Rydberg blockade on a gyroelongated square bicupola, at detuning Δ = 0.5

Among 24 atoms, the blockaded pairs are the path 1–2–…–16, 1–8, 1–9, 1–10, 1–17, 2–10, 2–11, 2–17, 3–11, 3–12, 3–18, 4–12, 4–13, 4–18, 5–13, 5–14, 5–19, 6–14, 6–15, 6–19, 7–15, 7–16, 7–20, 8–16, 8–20, 9–16, 9–21, 10–21, 11–22, 12–22, 13–23, 14–23, 15–24, 16–24, 17–18, 17–20, 18–19, 19–20, 21–22, 21–24, 22–23, 23–24. No such pair may be doubly excited. In units of half the Rabi frequency, H = −Σ σˣᵢ − Δk on the allowed configurations, where k counts excited atoms and Δ = 0.5. Bound the lowest energy E₀.

Bounds, including those on Hψ/ψ, ⟨k⟩ and the cliques' levels, are rounded outwards (lower ones down, upper ones up). Widths come from the printed bounds.

Keeping the blockade only inside the cliques {1,2,17}, {3,4,18}, {5,6,19}, {7,8,20}, {9,10,21}, {11,12,22}, {13,14,23}, {15,16,24} enlarges the space, which can only lower the energy. Each clique is then a superatom whose drive grows as √size, with lowest level −(0.5 + √(0.25 + 4×3))/2 = −2, so E₀ ≥ −8×2 = −16.

Off-diagonal elements are ≤ 0, so E₀ ≥ min Hψ/ψ for any ψ > 0 (Barta). The N(k) configurations with k excitations leave at most F(k) atoms free to be excited. Take ψ = 0.67ᵏ. Then Hψ/ψ (last column) is lowest for an excited set that leaves the most free:
k | N | such a set | its free atoms | F | −k/0.67 − 0.5k − 0.67F ≥
0 | 1 | {} | {1…24} | 24 | −16.08
1 | 24 | {17} | {3…16,19,21,22,23,24} | 19 | −14.73
2 | 220 | {17,19} | {3,4,7…16,21,22,23,24} | 16 | −14.71
3 | 976 | {1,11,21} | {4,5,6,7,13,14,15,16,18,19,20,23} | 12 | −14.02
4 | 2208 | {1,16,20,21} | {3,4,5,6,11,12,13,14,18,23} | 10 | −14.68
5 | 2496 | {1,6,16,20,21} | {3,4,11,12,13,18,23} | 7 | −14.66
6 | 1320 | {1,6,16,20,21,23} | {3,4,11,12,18} | 5 | −15.31
7 | 296 | {1,5,11,18,20,21,23} | {15,16} | 2 | −15.29
8 | 28 | {1,4,6,11,16,20,21,23} | {} | 0 | −15.95
So this ψ gives E₀ ≥ −16.08. From above, ψ = 0.6ᵏ weights the rows by N×0.36ᵏ ≈ 1, 8.64, 28.5, 45.5, 37.1, 15.1, 2.87, 0.232, 0.00790. The unrounded weights give ⟨k⟩ ≥ 3.201, so E₀ ≤ −(0.5 + 2/0.6)⟨k⟩ ≤ −12.27.

Now let ψ be any function of k. Barta gives E₀ ≥ −14.69 if every ratio r(k) = ψ(k+1)/ψ(k) has F(k)r(k) ≤ 14.69 − 0.5k − k/r(k−1). Rounding each down:
  r(0) = 14.69/24 → 0.612
  r(1) = (14.69 − 0.5 − 1/0.612)/19 → 0.6608
  r(2) = (14.69 − 1 − 2/0.6608)/16 → 0.6664
  r(3) = (14.69 − 1.5 − 3/0.6664)/12 → 0.724
  r(4) = (14.69 − 2 − 4/0.724)/10 → 0.7165
  r(5) = (14.69 − 2.5 − 5/0.7165)/7 → 0.7445
  r(6) = (14.69 − 3 − 6/0.7445)/5 → 0.7261
  r(7) = (14.69 − 3.5 − 7/0.7261)/2 → 0.7747
and finally 14.69 − 4 − 8/0.7747 ≈ 0.36 ≥ 0. This is a tridiagonal eigenproblem with squared off-diagonals (k+1)F(k) = 24, 38, 48, 48, 50, 42, 35, 16. Rayleigh's upper bound replaces F(k) by its mean (k+1)N(k+1)/N(k), giving 24, 2²×220/24 ≈ 36.7, 3²×976/220 ≈ 39.9, 4²×2208/976 ≈ 36.2, 5²×2496/2208 ≈ 28.3, 6²×1320/2496 ≈ 19.0, 7²×296/1320 ≈ 11.0, 8²×28/296 ≈ 6.05.

Barta's and Rayleigh's bounds, each optimized separately, with parameters counted after symmetry and widths relative to the 8.5361 that driving provably gains below −4:
  ψ(k), from the two tridiagonal eigenvalues (8 parameters, 0.8 s): [−14.6865, −12.3155], 28%
  a factor per excited atom (3 parameters): [−15.9701, −12.3328], 43%
  × a function of k (10 parameters): [−14.3824, −12.3718], 24%
  × a factor per free atom (13 parameters, 0.2 s): [−13.1585, −12.5018], 7.7%
  × second-neighbour pair factors (26 parameters, 0.3 s): [−12.8931, −12.5129], 4.5%
  eigenvector (all 7569 configurations): [−12.5362, −12.5361]

Elsewhere ψ(k) gives [−4.90, −4.72] at Δ = −4, [−12.63, −10.82] at Δ = 0, [−22.68, −19.09] at Δ = 2 and [−160.81, −160.30] at Δ = 20. For large Δ the ends approach −8Δ − 16/Δ and −8Δ − 6.05/Δ.